The saturation field of the spin-1 Heisenberg bond-alternating chain

Each cell n ∈ ℤ has spins aₙ and bₙ of length 1 (ħ = 1), and

H = H₀ − h Sᶻ_total, with H₀ = Σₙ [−aₙ·bₙ + bₙ·aₙ₊₁].

Bracket h_sat, the least h at which the polarized state is a ground state.

Upper bounds are rounded up.

The polarized state has ⟨H₀⟩ = −1 + 1 = 0 per cell. A magnon (one spin lowered by a step) of momentum k costs an eigenvalue of h + T, where the Hermitian matrix T has

T_aa = 0, T_bb = 0, T_ab = −1 + e^(−ik).

With u = cos k, det(h + T) = h² + 2u − 2. This is h² at k = 0 and (h − 2)(h + 2) at k = π. Over all k, the largest root in h occurs at k = π. Below it a magnon lowers the energy, so h_sat ≥ h₁ = 2, where det(h + T) = 2(u + 1).

For each spin let ν = s − Sᶻ and β = S⁺/√(2s). Then, summing the quadratic form over sites, H = const + β†(h + T)β + V, with

V = Σₙ [−ν(aₙ)ν(bₙ) + ν(bₙ)ν(aₙ₊₁) + h ν(aₙ)(ν(aₙ) − 1)/2 + h ν(bₙ)(ν(bₙ) − 1)/2].

At h = 2, with |A|² = A†A, β†(h + T)β = Σₙ [(1/2) |a⁺ₙ − b⁺ₙ|² + (1/2) |b⁺ₙ + a⁺ₙ₊₁|²]. Magnons attract through ν(aₙ)ν(bₙ), so h₁ might not suffice.

From above, H is the sum of the translates of

K = −a₁·b₁ + b₁·a₂ − h[(1/2) (aᶻ₁ + aᶻ₂) + bᶻ₁],

whose polarized state lies below all its states with 1, 2, 3 and 4 magnons beyond h ≈ 2.8284, 2.363, 1.409 and 0.978 respectively (no larger number needs more than the highest of these), so h_sat ≤ 2.829. Adding to K the best terms that cancel between translates gives 2.00001.

So 2 ≤ h_sat ≤ 2.00001, which is within 0.00001 of h₁. The upper bound comes from K with the best terms added, by a separate certificate that is not printed.

With coupling g on bₙ·aₙ₊₁, the cluster a₁…a₃ confirms each h₁ as h_sat to 0.00001:

g | h₁ | reached at
0.25 | 0.5 | k = π
0.5 | 1 | k = π
1.5 | 3 | k = π
2 | 4 | k = π
3 | 6 | k = π